At which order in the interaction does each density-matrix bound fail? BeBr₂, (12e, 10o)

The model geometry is linear, with these bond lengths in Å: each Be–Br 1.95. H is the Coulomb Hamiltonian of 12 electrons in the 10 active orbitals of a ¹Ag CASSCF/cc-pVDZ solution, with 31 inner orbitals (9 ag, 1 b₁g, 3 b₂g, 3 b₃g, 1 au, 8 b₁u, 3 b₂u, 3 b₃u) kept full. The orbitals listed are the canonical Hartree–Fock orbitals of this H. This finite model is defined by its integrals in double precision, and its lower bounds say nothing about the continuum.

Orbitals (D2h labels; main atomic weights; outer means beyond the valence shells):
1 (ag): σ(Be–Br); Br 4p 78%, Be 2s 16%
2 (b₁u): σ(Be–Br); Br 4p 91%
3 (b₂u), 4 (b₃u): π(Be–Br); Br 4p 95%
5 (b₂g), 6 (b₃g): nonbonding π; Br 4p 100%
7 (b₂u), 8 (b₃u): Be 2pπ
9 (ag), 10 (b₁u): partly outer σ

The determinant Φ with occupations |2222220000⟩ lies at −5159.5643 hartree. E is H's lowest singlet eigenvalue, in millihartree (mEh) from there, and −E will be called the correlation energy. Now let F be Φ's Fock operator and H(λ) = F + λ(H − F), with integrals again in double precision. E(λ) is its lowest singlet eigenvalue minus ⟨Φ|H(λ)|Φ⟩. How do the lower bounds on E(λ)/λ² depend on λ?

Energy bounds are rounded outwards (lower ones down, upper ones up). The gaps and percentages that follow come from the printed numbers.

⟨H⟩ is linear in the one- and two-electron density matrices (the moments), so its minimum under conditions that every state obeys is a lower bound, here certified in interval arithmetic. The minimizing moments are called the optimum. With annihilators a, occupations n = a†a and their total N, ⟨B†B⟩ ≥ 0 for any linear combination B of monomials aa (D), a†a† (Q) or a†a (G). For aaa (T1) or a†aa (T2), the three-electron terms cancel in ⟨B†B + BB†⟩ ≥ 0. The moments are spin-invariant, and obey the sum rules ⟨X(N − 12)⟩ = ⟨XS_z⟩ = 0 for X = 1 or a†a.

The orbital energies are −528, −501, −451, −451, −429, −429, 301, 301, 399, 484 mEh. As λ → 0, E/λ² tends to the MP2 energy. In it, moving electrons i,j → a,b gives −c(x² + y² − xy)/Δ, with the repulsion integrals x = (i,a|j,b) and y = (i,b|j,a), the rise Δ in orbital energies, and c = 1, 2 or 4 orderings of the indices. The largest terms are:
1,2 → 9,10: (1,9|2,10) = 58 and (1,10|2,9) = 42, so −4×(58² + 42² − 58×42)/1912 = −5.6
1,3 → 7,9: (1,7|3,9) = 1 and (1,9|3,7) = −38, so −4×(1² + 38² + 1×38)/1679 = −3.5
1,4 → 8,9: (1,8|4,9) = −1 and (1,9|4,8) = 38, so −4×(1² + 38² + 1×38)/1679 = −3.5
2,3 → 7,10: (2,7|3,10) = 4 and (2,10|3,7) = −35, so −4×(4² + 35² + 4×35)/1737 = −3.2
2,4 → 8,10: (2,8|4,10) = −4 and (2,10|4,8) = 35, so −4×(4² + 35² + 4×35)/1737 = −3.2
3,4 → 7,8: (3,7|4,8) = −32 and (3,8|4,7) = −5, so −4×(32² + 5² − 32×5)/1504 = −2.4
2,5 → 8,9: (2,8|5,9) = 4 and (2,9|5,8) = −28, so −4×(4² + 28² + 4×28)/1630 = −2.2
From unrounded integrals, all terms add up to −44.68 (uncertified).

Bounds on E/λ², from above by the numerically exact full-CI state Ψ, with each gap as a share of that correlation energy. Pauli caps each spin orbital at one electron, and – was not solved.
λ | weight of Φ | upper | D+Pauli | DQ | DG | DQG | DQG+T1 | DQG+T1+T2
1/32 | 0.99997 | −44.842 | −241494 (538444%) | −292 (551%) | −54.88 (22%) | −49.25 (9.8%) | −46.183 (3.0%) | –
1/16 | 0.99990 | −45.010 | −121257 (269300%) | −289 (542%) | −55.17 (23%) | −49.48 (9.9%) | −46.372 (3.0%) | –
1/8 | 0.9996 | −45.3554 | −61096 (134605%) | −283 (524%) | −55.78 (23%) | −49.96 (10%) | −46.764 (3.1%) | −45.3570 (0.0035%)
1/4 | 0.9983 | −46.0818 | −30951 (67065%) | −273 (492%) | −57.09 (24%) | −50.99 (11%) | −47.613 (3.3%) | −46.0891 (0.016%)
1/2 | 0.9925 | −47.6916 | −15802 (33034%) | −257 (439%) | −60.09 (26%) | −53.31 (12%) | −49.596 (4.0%) | −47.7297 (0.080%)
1 | 0.965 | −51.634 | −8159 (15702%) | −295 (471%) | −68.09 (32%) | −59.20 (15%) | −55.20 (6.9%) | −51.874 (0.46%)
2 | 0.793 | −63.89 | −4276 (6593%) | −1103 (1626%) | −104.8 (64%) | −81.31 (27%) | −76.62 (20%) | −66.00 (3.3%)
−1/2 | 0.9940 | −42.4292 | −22348 (52571%) | −380 (796%) | −53.71 (27%) | −47.60 (12%) | −44.221 (4.2%) | −42.4667 (0.088%)
−1 | 0.977 | −40.890 | −11720 (28562%) | −900 (2101%) | −59.47 (45%) | −51.01 (25%) | −45.06 (10%) | −41.113 (0.55%)
seconds at λ = 1 | – | – | 0.07 | 0.09 | 0.1 | 0.2 | 0.5 | 3.1

If a gap in E goes as λᵖ, then doubling λ multiplies the gap in E/λ² by 2ᵖ⁻².
conditions | λ | p
D+Pauli | 1/32 to 1/16 | 2 + log₂(121211.99/241449.158) = 1.0
DQ | 1/32 to 1/16 | 2 + log₂(243.99/247.158) = 2.0
DG | 1/32 to 1/16 | 2 + log₂(10.16/10.038) = 2.0
DQG | 1/32 to 1/16 | 2 + log₂(4.47/4.408) = 2.0
DQG+T1 | 1/32 to 1/16 | 2 + log₂(1.362/1.341) = 2.0
DQG+T1+T2 | 1/8 to 1/4 | 2 + log₂(0.0073/0.0016) = 4.2
To judge by these couplings: D+Pauli fails already at first order; DQ, DG, DQG and DQG+T1 get the second-order (MP2) term wrong; DQG+T1+T2 has an error that falls much faster than λ².

An eigenvalue is the least value of a condition's mean square over B with coefficients of norm 1. These are uncertified, like the moments below (– if above −10⁻⁵).
λ | 1/8 | 1/4 | 1/2 | 1 | 2 | −1/2 | −1
G at the DQ optimum | −0.017 | −0.065 | −0.23 | −1.9 | −3.0 | −0.30 | −1.9
T1 at the DQG optimum | −0.00004 | −0.00016 | −0.00071 | −0.0035 | −0.031 | −0.00062 | −0.0035
T2 at the DQG optimum | −0.00006 | −0.00027 | −0.0012 | −0.0058 | −0.055 | −0.0012 | −0.0065

At λ = 1/4, the DQ optimum violates G, for example on orbitals 9, 10 [partly outer σ]. Take B₁ = a†₁₀↑a₉↓ and B₂ = a†₉↑a₁₀↓.
rounded mean of | Ψ | DQ
B₁†B₁ = n₉↓(1−n₁₀↑) = n₉↓ − n₉↓n₁₀↑ | 0.0004 | −0.0005
B₂†B₂ = (1−n₉↑)n₁₀↓ = n₁₀↓ − n₉↑n₁₀↓ | 0.0003 | −0.0005
B₁†B₂ = a†₉↓a₁₀↑a†₉↑a₁₀↓ = −a†₉↑a†₉↓a₁₀↓a₁₀↑ | −0.0001 | −0.0022
The last column's −0.0005 for B₁ is already impossible, and the cross term makes it worse. For B = B₁ + B₂, ⟨B†B⟩ = −0.0005 − 0.0005 − 2×0.0022 = −0.0054, against 0.0005 in Ψ.

At λ = 1/4, the DQG optimum violates T1, for example on orbitals 1, 2 [σ(Be–Br)] and 9, 10 [partly outer σ]. Take B₁ = a₁₀↑a₉↓a₂↑ and B₂ = a₉↓a₉↑a₁↑ (braces are anticommutators).
rounded mean of | Ψ | DQG
{B₁†, B₁} = n₂↑n₉↓n₁₀↑ + (1−n₂↑)(1−n₉↓)(1−n₁₀↑) = 1 − n₂↑ − n₉↓ − n₁₀↑ + n₂↑n₉↓ + n₂↑n₁₀↑ + n₉↓n₁₀↑ | 0.000211 | 0.000192
{B₂†, B₂} = n₁↑n₉↑n₉↓ + (1−n₁↑)(1−n₉↑)(1−n₉↓) | 0.000229 | 0.000055
{B₁†, B₂} = −[n₉↓ + (1−n₉↓)]a†₂↑a†₁₀↑a₉↑a₁↑ = −a†₂↑a†₁₀↑a₉↑a₁↑ | 0.000150 | 0.000139
In the last column the cross term's size exceeds the Cauchy–Schwarz limit √(0.000192×0.000055) = 0.000103. For B = B₁ − 2B₂, ⟨B†B + BB†⟩ = 0.000192 + 4×0.000055 − 4×0.000139 = −0.000144, against 0.000527 in Ψ.

At λ = 1/4, the DQG optimum violates T2, for example on orbitals 1 [σ(Be–Br)], 5 [nonbonding π] and 8 [Be 2pπ]. Take B₁ = a†₈↓a₅↑a₁↓ and B₂ = a†₁↑a₈↑a₅↑.
rounded mean of | Ψ | DQG
{B₁†, B₁} = n₁↓n₅↑(1−n₈↓) + (1−n₁↓)(1−n₅↑)n₈↓ = n₈↓ + n₁↓n₅↑ − n₁↓n₈↓ − n₅↑n₈↓ | 0.99907 | 0.99917
{B₂†, B₂} = (1−n₁↑)n₅↑n₈↑ + n₁↑(1−n₅↑)(1−n₈↑) | 0.00009 | 0.00007
{B₁†, B₂} = −[n₅↑ + (1−n₅↑)]a†₁↑a†₁↓a₈↓a₈↑ = −a†₁↑a†₁↓a₈↓a₈↑ | 0.00583 | 0.01039
In the last column the cross term's size exceeds the Cauchy–Schwarz limit √(0.99917×0.00007) = 0.00836. For B = B₁ − 70B₂, ⟨B†B + BB†⟩ = 0.99917 + 4900×0.00007 − 140×0.01039 = −0.11243, against 0.62387 in Ψ.

At λ = 2, the DQ optimum violates G, for example on orbitals 3, 4 [π(Be–Br)] and 5, 6 [nonbonding π]. Take B₁ = a†₃↑a₆↑ and B₂ = a†₄↓a₅↓.
rounded mean of | Ψ | DQ
B₁†B₁ = (1−n₃↑)n₆↑ = n₆↑ − n₃↑n₆↑ | 0.023 | −0.235
B₂†B₂ = (1−n₄↓)n₅↓ = n₅↓ − n₄↓n₅↓ | 0.023 | −0.235
B₁†B₂ = a†₆↑a₃↑a†₄↓a₅↓ = −a†₄↓a†₆↑a₅↓a₃↑ | 0.000 | −1.440
The last column's −0.235 for B₁ is already impossible, and the cross term makes it worse. For B = B₁ + B₂, ⟨B†B⟩ = −0.235 − 0.235 − 2×1.440 = −3.350, against 0.046 in Ψ.

At λ = −1, the DG optimum violates Q, for example on orbitals 3, 4 [π(Be–Br)] and 5, 6 [nonbonding π]. Take B₁ = a†₅↑a†₆↑ and B₂ = a†₃↑a†₄↑.
rounded mean of | Ψ | DG
B₁†B₁ = (1−n₅↑)(1−n₆↑) = 1 − n₅↑ − n₆↑ + n₅↑n₆↑ | 0.000 | 0.001
B₂†B₂ = (1−n₃↑)(1−n₄↑) = 1 − n₃↑ − n₄↑ + n₃↑n₄↑ | 0.000 | 0.000
B₁†B₂ = a₆↑a₅↑a†₃↑a†₄↑ = a†₃↑a†₄↑a₆↑a₅↑ | 0.000 | −0.006
In the last column B₂ has a mean square of about zero, which by Cauchy–Schwarz leaves no room for such a cross term. For B = B₁ + B₂, ⟨B†B⟩ = 0.001 + 0.000 − 2×0.006 = −0.011, against 0.000 in Ψ.

The DQ gap is 15 times the DG gap with repulsion (λ = 1), and 46 times it with attraction (λ = −1).